Low levels of a potential that changes its power, bounded by tangent power laws

In the continuum in three dimensions, H = −∇² + V(r) (ħ = 1, mass ½), with V(r) = 0.5(1 + r²)^(3/4). A level (n,ℓ) has n radial nodes and angular momentum ℓ. Bound (0,0), (0,1), (1,0), (0,2), (1,1), (2,0), (1,2), (0,4) and (1,3), with errors relative to each level's kinetic energy.

Bounds are rounded outwards (lower ones down, upper ones up). Errors and gaps come from the printed numbers.

Here V′ = 0.75r/(1 + r²)^(1/4) is positive, and V″ = 0.375(2 + r²)/(1 + r²)^(5/4). If V is a convex function of h(r), each tangent c + a h lies below V and bounds every level from below, by min–max. Concavity gives upper bounds. Any contact radius t is valid. The tables round the best t, and give the tangent's a and c, the level in the potential a h, and the bound that results. Errors are measured from the middle of the node count's intervals, in the last table.

For h = −1/r, rV″ + 2V′ = 0.375r(6 + 5r²)/(1 + r²)^(5/4) is positive, so V is convex in h. Then a = 0.75t³/(1 + t²)^(1/4) and c = 0.25(2 + 5t²)/(1 + t²)^(1/4). The Coulomb levels give E ≥ c − 0.25a²/N², with N = n + ℓ + 1. This is best where t³V′ = 0.75t⁴/(1 + t²)^(1/4) equals 2N².
level | N | t | a | c | level of a h | lower | error
(0,0) | 1 | 1.36 | 1.452 | 2.1643 | −0.5271 | 1.637 | 65%
(0,1) | 2 | 2 | 4.012 | 3.678 | −1.006 | 2.67 | 38%
(1,0) | 2 | 2 | 4.012 | 3.678 | −1.006 | 2.67 | 85%
(0,2) | 3 | 2.5 | 7.142 | 5.066 | −1.417 | 3.64 | 27%
(1,1) | 3 | 2.5 | 7.142 | 5.066 | −1.417 | 3.64 | 65%
(2,0) | 3 | 2.5 | 7.142 | 5.066 | −1.417 | 3.64 | 90%
(1,2) | 4 | 2.9 | 10.444 | 6.288 | −1.704 | 4.58 | 52%
(0,4) | 5 | 3.3 | 14.515 | 7.600 | −2.107 | 5.49 | 17%
(1,3) | 5 | 3.3 | 14.515 | 7.600 | −2.107 | 5.49 | 43%

For h = r², rV″ − V′ = −0.375r³/(1 + r²)^(5/4) is negative, so V is concave in h. Then a = 0.375/(1 + t²)^(1/4) and c = 0.125(4 + t²)/(1 + t²)^(1/4). The oscillator gives E ≤ c + M√a, with M = 4n + 2ℓ + 3. This is best where t³V′ = 0.75t⁴/(1 + t²)^(1/4) equals 0.5M².
level | M | t | a | c | level of a h | upper | error
(0,0) | 3 | 1.7 | 0.26702 | 0.6133 | 1.5502 | 2.164 | 5.8%
(0,1) | 5 | 2.3 | 0.23679 | 0.7333 | 2.4331 | 3.167 | 4.1%
(1,0) | 7 | 2.7 | 0.2210 | 0.832 | 3.291 | 4.13 | 7.4%
(0,2) | 7 | 2.7 | 0.22100 | 0.8317 | 3.2907 | 4.123 | 3.2%
(1,1) | 9 | 3.1 | 0.20778 | 0.943 | 4.102 | 5.05 | 6.6%
(2,0) | 11 | 3.5 | 0.1966 | 1.065 | 4.877 | 5.95 | 7.8%
(1,2) | 11 | 3.5 | 0.1966 | 1.065 | 4.877 | 5.95 | 6.0%
(0,4) | 11 | 3.5 | 0.196552 | 1.0647 | 4.8768 | 5.942 | 2.2%
(1,3) | 13 | 3.9 | 0.1869 | 1.197 | 5.620 | 6.82 | 5.1%

For h = r^(3/2), rV″ − V′/2 = 0.375r/(1 + r²)^(5/4) is positive, so V is convex in h. Then a = 0.5√t/(1 + t²)^(1/4) and c = 0.5/(1 + t²)^(1/4). By scaling, E ≥ c + ε a^(4/7), where ε is a node-count bound for −∇² + r^(3/2).
level | ε | t | a | c | level of a h | lower | error
(0,0) | 2.708 | 1.67 | 0.46313 | 0.3584 | 1.7443 | 2.102 | 2.5%
(0,1) | 4.2508 | 2.2 | 0.477066 | 0.3216 | 2.7848 | 3.106 | 0.99%
(1,0) | 5.5856 | 2.7 | 0.48419 | 0.2947 | 3.6904 | 3.985 | 1.7%
(0,2) | 5.7051 | 2.7 | 0.484187 | 0.29467 | 3.76939 | 4.0640 | 0.49%
(1,1) | 6.966 | 3.1 | 0.487778 | 0.2770 | 4.6219 | 4.898 | 1.1%
(2,0) | 8.2268 | 3.4 | 0.48974 | 0.2656 | 5.4710 | 5.736 | 1.3%
(1,2) | 8.3107 | 3.5 | 0.490287 | 0.2621 | 5.5303 | 5.792 | 0.70%
(0,4) | 8.4506 | 3.5 | 0.490287 | 0.26207 | 5.62344 | 5.8855 | 0.19%
(1,3) | 9.6236 | 3.8 | 0.4916997 | 0.2522 | 6.4145 | 6.666 | 0.50%

A validated node count gives the true levels. They are shown with the gap between the best bounds above, the uncertified kinetic energy and mean radius, and the local power 1 + rV″/V′ there:
level | E between | envelope gap | ⟨T⟩ | ⟨r⟩ | power
(0,0) | 2.1205 and 2.1206 | 8.3% | 0.749 | 1.59 | 1.64
(0,1) | 3.1177 and 3.1178 | 5.1% | 1.19 | 2.17 | 1.59
(1,0) | 4.0123 and 4.0124 | 9.2% | 1.58 | 2.52 | 1.57
(0,2) | 4.07191 and 4.07192 | 3.6% | 1.62 | 2.65 | 1.56
(1,1) | 4.9197 and 4.9198 | 7.7% | 1.98 | 2.95 | 1.55
(2,0) | 5.7660 and 5.7661 | 9.1% | 2.35 | 3.25 | 1.54
(1,2) | 5.8085 and 5.8086 | 6.7% | 2.37 | 3.34 | 1.54
(0,4) | 5.89018 and 5.89019 | 2.3% | 2.41 | 3.46 | 1.54
(1,3) | 6.6797 and 6.6798 | 5.6% | 2.75 | 3.70 | 1.53

Of the eight steps between these levels in order of energy, the envelopes prove (0,0) < (0,1), (0,1) < (1,0), (0,2) < (1,1), (1,1) < (2,0) and (0,4) < (1,3). Convexity in −1/r itself (Baumgartner–Grosse–Martin) puts (1,0) above (0,1), (1,1) above (0,2), (2,0) above (1,1) and (1,3) above (0,4), in fact by 0.89, 0.85, 0.85 and 0.79. Concavity in r² puts (1,0) below (0,2), (2,0) below (1,2) and (1,2) below (0,4), in fact by 0.060, 0.043 and 0.082.